The hyperfine ground state of an organic radical with 16 nuclei

A spin 1/2, S₁, has H = Σ A S₁·I (model values, MHz) with 4 × ¹⁴N (I = 1, A = 50), 3 × ¹³C (I = 1/2, A = 10), 3 × ¹⁹F (I = 1/2, A = 2), 4 × ¹³C (I = 1/2, A = −8) and 2 × ¹³C (I = 1/2, A = −20). Bound the lowest energy E₀.

Bounds are rounded outwards (lower ones down, upper ones up), term by term in the sums for δ. Errors come from the printed bounds.

E₀ is at least the sum of the minima of H's parts, and for spins a ≤ b a dot product lies between −a(b+1) and ab. Nucleus by nucleus, E₀ ≥ −4×50×(1/2)×(1 + 1) − 3×10×(1/2)×(1/2 + 1) − 3×2×(1/2)×(1/2 + 1) − 4×8×(1/2)×(1/2) − 2×20×(1/2)×(1/2) = −245.

Call the groups' total spins S₂ to S₆. A star of bonds has no sign problem, so by Perron–Frobenius the ground state has each at its largest size, K = 4×1 = 4 for S₂, 3×1/2 = 3/2 for S₃, 3×1/2 = 3/2 for S₄, 4×1/2 = 2 for S₅ and 2×1/2 = 1 for S₆. Lieb–Mattis gives its total spin, S = |4 + 3/2 + 3/2 − 2 − 1 − 1/2| = 7/2. The collinear state gives E₀ ≤ −(1/2)×(50×4 + 10×3/2 + 2×3/2 + 8×2 + 20×1) = −127, and group by group E₀ ≥ −50×(1/2)×(4 + 1) − 10×(1/2)×(3/2 + 1) − 2×(1/2)×(3/2 + 1) − 8×(1/2)×2 − 20×(1/2)×1 = −158.

Slice the couplings into nested layers, each with one coupling to a sum of spins S(…):
  40 S₁·S₂ ≥ −40×(1/2)×(4 + 1) = −100
  8 S₁·S(2,3) ≥ −8×(1/2)×(11/2 + 1) = −26
  2 S₁·S(2,3,4) ≥ −2×(1/2)×(7 + 1) = −8
  −8 S₁·S₅ ≥ −8×(1/2)×2 = −8
  −20 S₁·S₆ ≥ −20×(1/2)×1 = −10
So E₀ ≥ −152.

The negative couplings give at least −18, and the positive ones can be treated better. For spin 1/2 and A > 0 the ground state has every group up and the central spin down, mixed with single flip-flops. Its energy is −ΣAK/2 − δ, where the secular equation reads δ = Σ A²K/(2ΣAK + 2δ − A). Here 2ΣAK = 436 and A²K = 50²×4 = 10000, 10²×3/2 = 150, 2²×3/2 = 6. The right side falls with δ, so upper and lower bounds alternate, starting from half the largest A:
  δ ≤ 25 gives δ ≥ 10000/436 + 150/476 + 6/484 ≥ 22.93 + 0.31 + 0.01 = 23.25
  δ ≥ 23.25 gives δ ≤ 10000/432.5 + 150/472.5 + 6/480.5 ≤ 23.13 + 0.32 + 0.02 = 23.47
So E₀ ≥ −18 − (436/4 + 23.47) = −150.47.

From above, couple spins of sizes a and b to c (a ⊗ b → c), step by step. In a coupled state Sᵢ acts as gᵢS(X) (projection theorem), with g = 1 at first. Joining X to Y adds the energy G times the product S(X)·S(Y), where G = Σ A gᵢgⱼ over the bonds between them:
  Align S(5,6) to 3: g = 1/3 for spin 1 and 2/3 for spin 2.
  S₁ with S₂, 1/2 ⊗ 4 → 7/2: product (15.75 − 0.75 − 20)/2 = −2.5, G = 50, energy −125; g scales by (0.75 − 2.5)/15.75 = −1/9 and 10/9.
  S(1,2) with S₃, 7/2 ⊗ 3/2 → 5: product (30 − 15.75 − 3.75)/2 = 5.25, G = 10×(−1/9) = −10/9, energy −35/6; g scales by (15.75 + 5.25)/30 = 7/10 and 3/10.
  S(1,2,3) with S(5,6), 5 ⊗ 3 → 2: product (6 − 30 − 12)/2 = −18, G = −8×(−7/90)×(2/3) − 20×(−7/90)×(1/3) = 14/15, energy −16.8; g scales by (30 − 18)/6 = 2 and −1.
  S(1,2,3,5,6) with S₄, 2 ⊗ 3/2 → 7/2: product (15.75 − 6 − 3.75)/2 = 3, G = 2×(−7/45) = −14/45, energy −14/15.
So E₀ ≤ −125 − 35/6 − 16.8 − 14/15 = −4457/30, with S = 7/2.

Diagonalizing 317 states certifies −149.86 ≤ E₀ ≤ −149.85 MHz. Measured from the upper end, and relative to the 22.85 that it gains below the collinear state, the errors are 416% for nuclei, 36% for groups, 9.4% for layers, 2.7% for δ and 5.6% for the coupled state. At total Sᶻ = 7/2, ⟨Sᶻ⟩ ≈ −0.338 for S₁, 3.201 for S₂, 1.349 for S₃, 1.475 for S₄, −1.473 for S₅ and −0.714 for S₆.